Five particles on a line with contact forces, of masses 5, 5, 5, 5 and 1

In the 1D continuum (ħ = 1), five particles with masses 5, 5, 5, 5 and 1 have
H = p₁²/10 + p₂²/10 + p₃²/10 + p₄²/10 + p₅²/2 − 2δ(x₁₂) − δ(x₁₃) − δ(x₁₄) − 3δ(x₁₅) − δ(x₂₃) − δ(x₂₄) − 3δ(x₂₅) + δ(x₃₄) − δ(x₃₅) − δ(x₄₅).
E is the bottom of the spectrum at zero total momentum, with no exchange symmetry imposed. Here xᵢⱼ = xᵢ − xⱼ.

Final and intermediate bounds are rounded outwards (lower ones down, upper ones up). Percentage gaps come from the printed bounds.

1. Pairs. If the momentum k is conjugate to a separation x, the lowest level of ak² − gδ(x) is −g²/(4a). A sum of such terms is at least the sum of their minima, and repulsions can be dropped. If each particle splits its kinetic energy equally among its attractive pairs, they get a = 0.05, 7/120, 7/120, 0.15, 7/120, 7/120, 0.15, 19/120, 19/120, and E ≥ −(4/0.05 + 4/(7/120) + 2·9/0.15 + 2/(19/120))/4 = −9350/133 ≥ −70.31.

2. Local energy. The kinks of ψ = exp(−(5/6)(6|x₁₂| + 3|x₁₃| + 3|x₁₄| + 3|x₁₅| + 3|x₂₃| + 3|x₂₄| + 3|x₂₅| − 3|x₃₄| + |x₃₅| + |x₄₅|)) cancel every δ. With the particles in a given order, ψ decays along each gap at a rate that sums the coefficients across it. Let Q = Σ (change of rate at a particle)²/(its mass). With rates in units of 5/6, Hψ/ψ = −(25/72)Q. Up to symmetry, with relative multiplicities marked ×, the orders are
12345 (×2): rates 15, 18, 10, 8; Q = 15²/5 + 3²/5 + 8²/5 + 2²/5 + 8² = 124.4
12354 (×2): rates 15, 18, 10, 4; Q = 15²/5 + 3²/5 + 8²/5 + 6² + 4²/5 = 98.8
12534 (×2): rates 15, 18, 14, 4; Q = 15²/5 + 3²/5 + 4² + 10²/5 + 4²/5 = 86
13245 (×2): rates 15, 13, 10, 8; Q = 15²/5 + 2²/5 + 3²/5 + 2²/5 + 8² = 112.4
13254 (×2): rates 15, 13, 10, 4; Q = 15²/5 + 2²/5 + 3²/5 + 6² + 4²/5 = 86.8
13425 (×2): rates 15, 13, 17, 8; Q = 15²/5 + 2²/5 + 4²/5 + 9²/5 + 8² = 129.2
13452 (×2): rates 15, 13, 17, 15; Q = 15²/5 + 2²/5 + 4²/5 + 2² + 15²/5 = 98
13524 (×2): rates 15, 13, 13, 4; Q = 15²/5 + 2²/5 + 9²/5 + 4²/5 = 65.2
13542: rates 15, 13, 13, 15; Q = 15²/5 + 2²/5 + 2²/5 + 15²/5 = 91.6
15234 (×2): rates 15, 17, 14, 4; Q = 15²/5 + 2² + 3²/5 + 10²/5 + 4²/5 = 74
15324 (×2): rates 15, 17, 13, 4; Q = 15²/5 + 2² + 4²/5 + 9²/5 + 4²/5 = 71.6
31245 (×2): rates 4, 13, 10, 8; Q = 4²/5 + 9²/5 + 3²/5 + 2²/5 + 8² = 86
31254 (×2): rates 4, 13, 10, 4; Q = 4²/5 + 9²/5 + 3²/5 + 6² + 4²/5 = 60.4
31425 (×2): rates 4, 13, 17, 8; Q = 4²/5 + 9²/5 + 4²/5 + 9²/5 + 8² = 102.8
31524: rates 4, 13, 13, 4; Q = 4²/5 + 9²/5 + 9²/5 + 4²/5 = 38.8
34125 (×2): rates 4, 14, 17, 8; Q = 4²/5 + 10²/5 + 3²/5 + 9²/5 + 8² = 105.2
By Barta's inequality the worst order, 13425, gives E ≥ −(25/72)·129.2 = −1615/36 ≥ −44.87.

3. The same ψ as a trial state. An order's weight is its relative multiplicity (1 unless marked) over the product of its rates:
Σ weights = 2/21600 + 2/10800 + 2/15120 + 2/15600 + 2/7800 + 2/26520 + 2/49725 + 2/10140 + 1/38025 + 2/14280 + 2/13260 + 2/4160 + 2/2080 + 2/7072 + 1/2704 + 2/7616 ≤ 0.0037823,
Σ weights·Q = 248.8/21600 + 197.6/10800 + 172/15120 + 224.8/15600 + 173.6/7800 + 258.4/26520 + 196/49725 + 130.4/10140 + 91.6/38025 + 148/14280 + 143.2/13260 + 172/4160 + 120.8/2080 + 205.6/7072 + 38.8/2704 + 210.4/7616 ≥ 0.29844,
so E ≤ −(25/72)·0.29844/0.0037823 ≤ −27.39.

Result: −44.87 ≤ E ≤ −27.39. Relative to the trial state's total binding, 27.39, the gaps are 157% (equal shares) and 63.8% (local energy). Orders equivalent to 13425 hold 2.0% of ψ², and those equivalent to 31254, with the largest weight, hold 25.4%.

The same argument bounds each pair of fragments. Their largest Q (0 for one without attraction) add up to one of these values, each shown for one split:
2345 and 1: 9²/5 + 5²/5 + 1²/5 + 5² = 46.4
1245 and 3: 12²/5 + 1²/5 + 6²/5 + 7² = 85.2
1234 and 5: 12²/5 + 3²/5 + 3²/5 + 12²/5 = 61.2
345 and 12: 2²/5 + 4²/5 + 2² + 6²/5 + 6²/5 = 22.4
245 and 13: 6²/5 + 2²/5 + 4² + 3²/5 + 3²/5 = 27.6
234 and 15: 6²/5 + 6²/5 + 3²/5 + 3² = 25.2
125 and 34: 9²/5 + 3²/5 + 6² = 54
124 and 35: 9²/5 + 9²/5 + 1²/5 + 1² = 33.6
So the break-up threshold is at least −(25/72)·85.2 ≥ −29.59, which is too low for −27.39 to prove binding.

Second case. Five particles with masses 5, 5, 5, 5 and 1 have
H = p₁²/10 + p₂²/10 + p₃²/10 + p₄²/10 + p₅²/2 − 3δ(x₁₂) − 3δ(x₁₃) − 3δ(x₁₄) − 4δ(x₁₅) − 3δ(x₂₃) − 3δ(x₂₄) − 4δ(x₂₅) − 2δ(x₃₄) − δ(x₃₅) − δ(x₄₅).

1. Pairs. If each particle splits its kinetic energy equally among its pairs, they get a = 0.05, 0.05, 0.05, 0.15, 0.05, 0.05, 0.15, 0.05, 0.15, 0.15, and E ≥ −(5·9/0.05 + 2·16/0.15 + 4/0.05 + 2/0.15)/4 = −905/3 ≥ −301.7.

2. Local energy. The kinks of ψ = exp(−(5/6)(9|x₁₂| + 9|x₁₃| + 9|x₁₄| + 4|x₁₅| + 9|x₂₃| + 9|x₂₄| + 4|x₂₅| + 6|x₃₄| + |x₃₅| + |x₄₅|)) cancel every δ. With rates in units of 5/6, Hψ/ψ = −(25/72)Q. Up to symmetry, with relative multiplicities marked ×, the orders are
12345 (×2): rates 31, 44, 33, 10; Q = 31²/5 + 13²/5 + 11²/5 + 23²/5 + 10² = 456
12354 (×2): rates 31, 44, 33, 25; Q = 31²/5 + 13²/5 + 11²/5 + 8² + 25²/5 = 439.2
12534 (×2): rates 31, 44, 38, 25; Q = 31²/5 + 13²/5 + 6² + 13²/5 + 25²/5 = 420.8
13245 (×2): rates 31, 38, 33, 10; Q = 31²/5 + 7²/5 + 5²/5 + 23²/5 + 10² = 412.8
13254 (×2): rates 31, 38, 33, 25; Q = 31²/5 + 7²/5 + 5²/5 + 8² + 25²/5 = 396
13425 (×2): rates 31, 38, 33, 10; Q = 31²/5 + 7²/5 + 5²/5 + 23²/5 + 10² = 412.8
13452 (×2): rates 31, 38, 33, 31; Q = 31²/5 + 7²/5 + 5²/5 + 2² + 31²/5 = 403.2
13524 (×2): rates 31, 38, 38, 25; Q = 31²/5 + 7²/5 + 13²/5 + 25²/5 = 360.8
13542: rates 31, 38, 38, 31; Q = 31²/5 + 7²/5 + 7²/5 + 31²/5 = 404
15234 (×2): rates 31, 33, 38, 25; Q = 31²/5 + 2² + 5²/5 + 13²/5 + 25²/5 = 360
15324 (×2): rates 31, 33, 38, 25; Q = 31²/5 + 2² + 5²/5 + 13²/5 + 25²/5 = 360
31245 (×2): rates 25, 38, 33, 10; Q = 25²/5 + 13²/5 + 5²/5 + 23²/5 + 10² = 369.6
31254 (×2): rates 25, 38, 33, 25; Q = 25²/5 + 13²/5 + 5²/5 + 8² + 25²/5 = 352.8
31425 (×2): rates 25, 38, 33, 10; Q = 25²/5 + 13²/5 + 5²/5 + 23²/5 + 10² = 369.6
31524: rates 25, 38, 38, 25; Q = 25²/5 + 13²/5 + 13²/5 + 25²/5 = 317.6
34125 (×2): rates 25, 38, 33, 10; Q = 25²/5 + 13²/5 + 5²/5 + 23²/5 + 10² = 369.6
By Barta's inequality the worst order, 12345, gives E ≥ −(25/72)·456 = −475/3 ≥ −158.4.

3. The same ψ as a trial state.
Σ weights = 2/450120 + 2/1125300 + 2/1295800 + 2/388740 + 2/971850 + 2/388740 + 2/1205094 + 2/1119100 + 1/1387684 + 2/971850 + 2/971850 + 2/313500 + 2/783750 + 2/313500 + 1/902500 + 2/313500 ≤ 0.000051194,
Σ weights·Q = 912/450120 + 878.4/1125300 + 841.6/1295800 + 825.6/388740 + 792/971850 + 825.6/388740 + 806.4/1205094 + 721.6/1119100 + 404/1387684 + 720/971850 + 720/971850 + 739.2/313500 + 705.6/783750 + 739.2/313500 + 317.6/902500 + 739.2/313500 ≥ 0.019931,
so E ≤ −(25/72)·0.019931/0.000051194 ≤ −135.1.

Result: −158.4 ≤ E ≤ −135.1. Relative to the trial state's total binding, 135.1, the gaps are 123% (equal shares) and 17.2% (local energy). Orders equivalent to 12345 hold 8.7% of ψ², and those equivalent to 31245, with the joint largest weight, hold 12.5%.

The same argument bounds each pair of fragments. Their largest Q add up to one of these values, each shown for one split:
2345 and 1: 22²/5 + 2²/5 + 14²/5 + 6² = 172.8
1245 and 3: 22²/5 + 4²/5 + 17²/5 + 9² = 238.8
1234 and 5: 27²/5 + 9²/5 + 12²/5 + 24²/5 = 306
345 and 12: 7²/5 + 7²/5 + 9²/5 + 9²/5 = 52
245 and 13: 13²/5 + 8²/5 + 5² + 9²/5 + 9²/5 = 104
234 and 15: 18²/5 + 3²/5 + 15²/5 + 4²/5 + 4² = 130.8
125 and 34: 13²/5 + 5²/5 + 8² + 6²/5 + 6²/5 = 117.2
So the break-up threshold is at least −(25/72)·306 ≥ −106.3, and the cluster is bound by at least 28.8.